The best order of 6 unequal ions in a linear harmonic trap

6 classical particles move on the x axis: 5 of kind A (charge q = 1, trap energy 1.5x²) and 1 of kind B (charge q = 4, trap energy 2x²). A pair at distance r adds qq′/r. Find the order in the ground state, and enclose its energy E₀.

Bounds, including the cost of other orders, are rounded outwards (lower ones down, upper ones up), and the closest rival's energy down and its slack up. Percentages come from the printed bounds.

Clusters first. Write each trap energy as kx²/2. The k total 19, so Lagrange's identity bounds the trap energy below by Σ_pairs kk′r²/38, and each pair can be minimized alone.
pair | number | energy | best r | minimum
AA | 10 | (9/38)r² + 1/r | 1.283 | 1.1693
AB | 5 | (6/19)r² + 4/r | 1.85 | 3.2430
So E₀ ≥ 27.90. The sum of a triple's three such pair energies has the minimum (certified as below) AAA 3.9138 (×10), AAB 8.1657 (×10). Each pair lies in 4 triples, and dividing the total by 4 gives E₀ ≥ 30.19. The 15 clusters of 4, divided by 6, give 31.88. The 6 clusters of 5, divided by 4, give 33.21.

In a fixed order each pair energy is convex in x′ − x, so it lies above its tangent at trial positions, a constant force qq′/r². The particles then decouple. With G the net force on one from the others, minimizing kx²/2 − Gx gives E ≥ E_trial − Σ (kx − G)²/(2k) for that whole order. Take AAAAAB at −1.5, −0.9, −0.4, 0.1, 0.6, 1.7. For each later particle, a row gives the distance, the pair energy and the force on that particle.
A₁ | 0.6, 1.667, 2.778 | 1.1, 0.909, 0.826 | 1.6, 0.625, 0.391 | 2.1, 0.476, 0.227 | 3.2, 1.25, 0.391
A₂ | 0.5, 2, 4 | 1, 1, 1 | 1.5, 0.667, 0.444 | 2.6, 1.538, 0.592
A₃ | 0.5, 2, 4 | 1, 1, 1 | 2.1, 1.905, 0.907
A₄ | 0.5, 2, 4 | 1.6, 2.5, 1.563
A₅ | 1.1, 3.636, 3.306
particle | G | kx | slack
A₁ | −4.613 | −4.5 | 0.0021
A₂ | −3.258 | −2.7 | 0.052
A₃ | −1.081 | −1.2 | 0.0024
A₄ | −0.172 | 0.3 | 0.037
A₅ | 2.365 | 1.8 | 0.053
B₆ | 6.759 | 6.8 | 0.00021
The rows' pair energies sum to 4.927 + 5.205 + 4.905 + 4.5 + 3.636, and the trap adds 11.165. The minimum for AAAAAB is therefore in [34.19, 34.34].

trial for AAAAAB | lower | upper | gap/E₀
equal spacing 0.6 from −1.6, matched to the equilibrium | 5 | 37 | 93%
equilibrium rounded to 0.1 | 34.19 | 34.34 | 0.44%
equilibrium rounded to 0.01 | 34.3155 | 34.3178 | 0.0067%
equilibrium rounded to 0.001 | 34.317566 | 34.317580 | 4.1×10⁻⁵%
Measured from the final upper bound, the cluster bounds leave 19%, 12%, 7.1% and 3.2%.

The closest rival, AAAABA, taken at −1.6, −1, −0.5, 0, 0.9, 1.8, has the unbalanced forces 0.079, −0.458, 0.097, 0.144, 0.189, 0.25, so it can't go below its energy less its slack, 37.488 − 0.056 = 37.432. Certifying all 3 orders (up to reflection) at their equilibria, in interval arithmetic, took under 0.01 s.
rank | order | spacings | E, at least
1 | AAAAAB | 0.59, 0.52, 0.50, 0.53, 1.09 | 34.317577
2 | AAAABA | 0.59, 0.52, 0.51, 0.91, 0.91 | 37.47
3 | AAABAA | 0.59, 0.52, 0.85, 0.84, 0.59 | 38.85
The first equilibrium's energy is at most 34.317578. So 34.317577 ≤ E₀ ≤ 34.317578, and the ground state is AAAAAB. Any inequivalent order costs at least 3.1 more, about 9.0% of E₀.